Proving Temple's hypothesis for ¹A₁, ³A₁ and ³B₂ in LiHe₂⁵⁺ (isosceles triangle with apex angle 30°, R = 1 bohr)

Two electrons move in the continuum around fixed nuclei: He(1) and He(2) are each a distance R from Li, at an angle of 30°, where R = 1. In atomic units Ĥ = h₁ + h₂ + 1/r₁₂, with h = −∇²/2 − 2/r_He(1) − 3/r_Li − 2/r_He(2). Energies omit the nuclear repulsion, 4/0.5176 + 2·6/1 ≈ 19.73. The point group is C2v, with He(1) at (0, 0.26, −0.41), Li at (0, 0, 0.55) and He(2) at (0, −0.26, −0.41). In each of the sectors ¹A₁ (totally symmetric), ³A₁ and ³B₂ (transforming like y), the levels are E₀ ≤ E₁ ≤ …, with each multiplet counted once. How much repulsion must a bound on E₁ keep for Temple's inequality to bound E₀?

Bounds are rounded outwards (lower ones and ρ down, upper ones up). Gaps and widths come from the printed numbers, and the gaps are rounded up.

For a normalized ψ of K symmetrized correlated Gaussians, λ = ⟨Ĥ⟩ is an upper bound and r = (Ĥ − λ)ψ is the residual. If λ < ρ ≤ E₁, then (Ĥ − E₀)(Ĥ − ρ) ≥ 0, which gives Temple's E₀ ≥ λ − ‖r‖²/(ρ − λ). Even with half its kinetic energy, h is certified to stay above −13.8. So with T the electrons' kinetic energy and any s > 0, Ĥ + c ≥ (T + s)/2 for c = 27.6 + s/2. Dividing the product by Ĥ + c discounts the residual's short wavelengths, and gives the weighted bound E₀ ≥ λ − μ(ρ + c)/(ρ − λ) for a certified μ ≥ 2⟨r|(T + s)⁻¹|r⟩. Both norms are rounded up far enough to cover the rounding of λ.

The states of h below −2.09 are counted by the eigenvalues above 1 of its Birman–Schwinger kernel. Expanding that in 1518 Sturmians, with a bound on the rest, shows that eigenvalue number 14 is at most 0.942, so there are only 13: 6×a₁ + 3×b₂ + 3×b₁ + a₂. Gaussian orbitals |i⟩ approximate those, and 3×a₁ + 2×b₂ + 2×b₁ more, marked °, allow for correlation. Bounds on their residuals prove h ≥ Σ eᵢ|i⟩⟨i| − 2.09(1 − P), where P projects on all 20. These are the main ones used below, with their radius about the centre of charge, their mean inverse distance from each kind of centre (which shows where they sit) and their e:

orbital | √⟨r²⟩ | ⟨1/r_He(1)⟩ | ⟨1/r_Li⟩ | e
1a₁ | 0.635 | 1.88 | 1.95 | −9.446
2a₁ | 0.783 | 1.65 | 2.31 | −7.298
1b₂ | 0.994 | 1.42 | 1.00 | −4.920
3a₁ | 1.6 | 0.87 | 0.81 | −3.591
4a₁ | 1.4 | 0.92 | 1.00 | −3.110
2b₂ | 1.5 | 0.86 | 0.89 | −2.931
5a₁ | 1.9 | 0.70 | 0.81 | −2.810
3b₂ | 2.2 | 0.64 | 0.54 | −2.325
7a₁° | 1.5 | 1.23 | 1.11 | −1.634
8a₁° | 1.3 | 1.31 | 2.21 | −1.167
4b₂° | 1.4 | 1.39 | 1.32 | −1.061
9a₁° | 1.5 | 1.28 | 1.78 | −0.816

Without repulsion a configuration has its bare energy, the sum of its e. A state with an electron outside P is only known to lie above −9.446 − 2.09 = −11.536, a ceiling on every bound from these orbitals. Bazley's projection restores part of the repulsion: by Cauchy–Schwarz, 1/r₁₂ is at least the operator that is (Q r₁₂ Q)⁻¹ on a set Q of configurations and 0 elsewhere, so that replacement lowers every level. A bound is set either by an eigenvalue of the matrix inside Q or by something left outside. Q starts from the lowest two configurations. Each later step adds the lowest one outside if that holds the bound down, and otherwise the one that gains most at that step. The first few give a certificate: with their bare energies D on a diagonal and a rounded matrix M ≥ Q r₁₂ Q, completing squares in D + M⁻¹ − x leaves as many negative ones as there are eigenvalues below x. That is done with the exact M⁻¹ and shown rounded, without terms under 0.0005, and rounding M and x can leave it a little below the table's row for the same configurations. The conclusions use each table's last row, and not these short certificates. Each table also shows how far below λ the two bounds on E₀ fall with that ρ, rounded up.

¹A₁ has 9·10/2 (a₁⊗a₁) + 5·6/2 (b₂⊗b₂) + 5·6/2 (b₁⊗b₁) + 1·2/2 (a₂⊗a₂) = 76 configurations. With K = 256 (86 s), λ = −17.3973557, ‖r‖² = 0.298, s = 5, c = 30.1 and μ = 4.98×10⁻⁶.

added to Q | its bare energy | ρ set by | ρ | ρ − λ | Temple gap | weighted gap
nothing |  | 1a₁ 2a₁ | −16.744 | 0.6533557 | 0.457 | 0.0001019
(1a₁)² | −9.446 − 9.446 = −18.892 | 1a₁ 2a₁ | −16.744 | 0.6533557 | 0.457 | 0.0001019
1a₁ 2a₁ | −9.446 − 7.298 = −16.744 | Q's matrix | −15.313 | 2.0843557 | 0.143 | 0.0000354
1a₁ 5a₁ | −9.446 − 2.810 = −12.256 | Q's matrix | −15.284 | 2.1133557 | 0.142 | 0.0000350
1a₁ 9a₁° | −9.446 − 0.816 = −10.262 | Q's matrix | −15.237 | 2.1603557 | 0.138 | 0.0000343
2a₁ 8a₁° | −7.298 − 1.167 = −8.465 | Q's matrix | −15.214 | 2.1833557 | 0.137 | 0.0000340
2a₁ 4a₁ | −7.298 − 3.110 = −10.408 | Q's matrix | −15.182 | 2.2153557 | 0.135 | 0.0000336
all 76 |  | Q's matrix | −15.096 | 2.3013557 | 0.130 | 0.0000325

Dropping the repulsion already gives ρ > λ. For the first three, with x = −15.287:

rows of M | rows of M⁻¹, to four decimals | diagonal of D + M⁻¹ − x
0.821  −0.013  0.013 | 1.2185  0.0210  −0.0066 | −2.3865
−0.013  0.700  −0.174 | 0.0210  1.4631  0.1372 | 0.0061
0.013  −0.174  1.853 | −0.0066  0.1372  0.5526 | 3.5836

The quadratic form is about 3.584(v₃ − 0.002v₁ + 0.038v₂)² − 2.387(v₁ − 0.009v₂)² + 0.0010v₂². Outside Q nothing is below (2a₁)² at −14.596, so E₁ ≥ −15.287, against the table's −15.284.

³A₁ has 9·8/2 (a₁⊗a₁) + 5·4/2 (b₂⊗b₂) + 5·4/2 (b₁⊗b₁) = 56 configurations. With K = 256 (87 s), λ = −15.7662042, ‖r‖² = 0.358, s = 5, c = 30.1 and μ = 4.54×10⁻⁶.

added to Q | its bare energy | ρ set by | ρ | ρ − λ | Temple gap | weighted gap
nothing |  | 1a₁ 3a₁ | −13.037 | 2.7292042 | 0.132 | 0.0000284
1a₁ 2a₁ | −9.446 − 7.298 = −16.744 | 1a₁ 3a₁ | −13.037 | 2.7292042 | 0.132 | 0.0000284
1a₁ 3a₁ | −9.446 − 3.591 = −13.037 | 1a₁ 4a₁ | −12.556 | 3.2102042 | 0.112 | 0.0000249
1a₁ 4a₁ | −9.446 − 3.110 = −12.556 | Q's matrix | −12.406 | 3.3602042 | 0.107 | 0.0000240
1a₁ 7a₁° | −9.446 − 1.634 = −11.080 | Q's matrix | −12.371 | 3.3952042 | 0.106 | 0.0000238
2a₁ 5a₁ | −7.298 − 2.810 = −10.108 | Q's matrix | −12.363 | 3.4032042 | 0.106 | 0.0000237
2a₁ 9a₁° | −7.298 − 0.816 = −8.114 | Q's matrix | −12.358 | 3.4082042 | 0.106 | 0.0000237
all 56 |  | Q's matrix | −12.345 | 3.4212042 | 0.105 | 0.0000236

Dropping the repulsion already gives ρ > λ. For the first three, with x = −12.407:

rows of M | rows of M⁻¹, to four decimals | diagonal of D + M⁻¹ − x
1.138  −0.010  −0.048 | 0.8800  0.0064  0.0293 | −3.4570
−0.010  1.584  −0.048 | 0.0064  0.6320  0.0211 | 0.0020
−0.048  −0.048  1.450 | 0.0293  0.0211  0.6913 | 0.5423

The quadratic form is about −3.457(v₁ − 0.002v₂ − 0.008v₃)² + 0.543(v₃ + 0.039v₂)² + 0.0012v₂². Outside Q nothing is below 1a₁ 5a₁ at −12.256, so E₁ ≥ −12.407, against the table's −12.406.

³B₂ has 9·5 (a₁⊗b₂) + 5·1 (b₁⊗a₂) = 50 configurations. With K = 256 (84 s), λ = −13.411980, ‖r‖² = 0.338, s = 5, c = 30.1 and μ = 2.31×10⁻⁵.

added to Q | its bare energy | ρ set by | ρ | ρ − λ | Temple gap | weighted gap
nothing |  | 1a₁ 2b₂ | −12.377 | 1.034980 | 0.327 | 0.000396
1a₁ 1b₂ | −9.446 − 4.920 = −14.366 | 1a₁ 2b₂ | −12.377 | 1.034980 | 0.327 | 0.000396
1a₁ 2b₂ | −9.446 − 2.931 = −12.377 | 2a₁ 1b₂ | −12.218 | 1.193980 | 0.284 | 0.000346
2a₁ 1b₂ | −7.298 − 4.920 = −12.218 | 1a₁ 3b₂ | −11.771 | 1.640980 | 0.206 | 0.000259
1a₁ 3b₂ | −9.446 − 2.325 = −11.771 | Q's matrix | −11.722 | 1.689980 | 0.201 | 0.000252
1a₁ 4b₂° | −9.446 − 1.061 = −10.507 | Q's matrix | −11.689 | 1.722980 | 0.197 | 0.000247
3a₁ 2b₂ | −3.591 − 2.931 = −6.522 | Q's matrix | −11.687 | 1.724980 | 0.196 | 0.000247
all 50 |  | Q's matrix | −11.676 | 1.735980 | 0.195 | 0.000246

Dropping the repulsion already gives ρ > λ. For the first three, with x = −11.723:

rows of M | rows of M⁻¹, to four decimals | diagonal of D + M⁻¹ − x
1.184  −0.049  −0.045 | 0.8471  0.0293  0.0338 | −1.7959
−0.049  1.520  −0.091 | 0.0293  0.6619  0.0510 | 0.0079
−0.045  −0.091  1.206 | 0.0338  0.0510  0.8343 | 0.3393

The quadratic form is about −1.796(v₁ − 0.016v₂ − 0.019v₃)² + 0.340(v₃ + 0.152v₂)² + 0.0005v₂². Outside Q nothing is below 1a₁ 3b₂ at −11.771, so E₁ ≥ −11.771.

Below, E₀ is enclosed by λ and the smallest gap. Separate Ritz calculations bound E₁ from above. The width of E₀'s enclosure is given relative to the ionization energy (the ion's ground energy, from a separate trial function, less this level's upper bound: −9.445 + 17.397 = 7.952 for ¹A₁, −9.445 + 15.766 = 6.321 for ³A₁, −9.445 + 13.411 = 3.966 for ³B₂).

sector | leading configurations of E₀ → E₁ (uncertified) | E₀ | width | E₁ | E₁ − E₀
¹A₁ | (1a₁)² (98%) → 1a₁ 2a₁ (97%) | [−17.3973882, −17.3973557] | 0.00041% | [−15.096, −14.948] | [2.301, 2.450]
³A₁ | 1a₁ 2a₁ (over 99%) → 1a₁ 3a₁ (99%) | [−15.7662278, −15.7662042] | 0.00037% | [−12.345, −12.323] | [3.421, 3.444]
³B₂ | 1a₁ 1b₂ (99%) → 1a₁ 2b₂ (95%) | [−13.412226, −13.411980] | 0.0062% | [−11.676, −11.622] | [1.735, 1.791]

The second Ritz value of ψ's Gaussians, −12.311 in ³A₁ and −11.616 in ³B₂, is above E₁ and would be a false ρ. The lowest triplet is ³A₁, as the same methods give ³B₂ ≥ −13.412226, ³B₁ ≥ −12.993 and at least −11.536 in every other sector.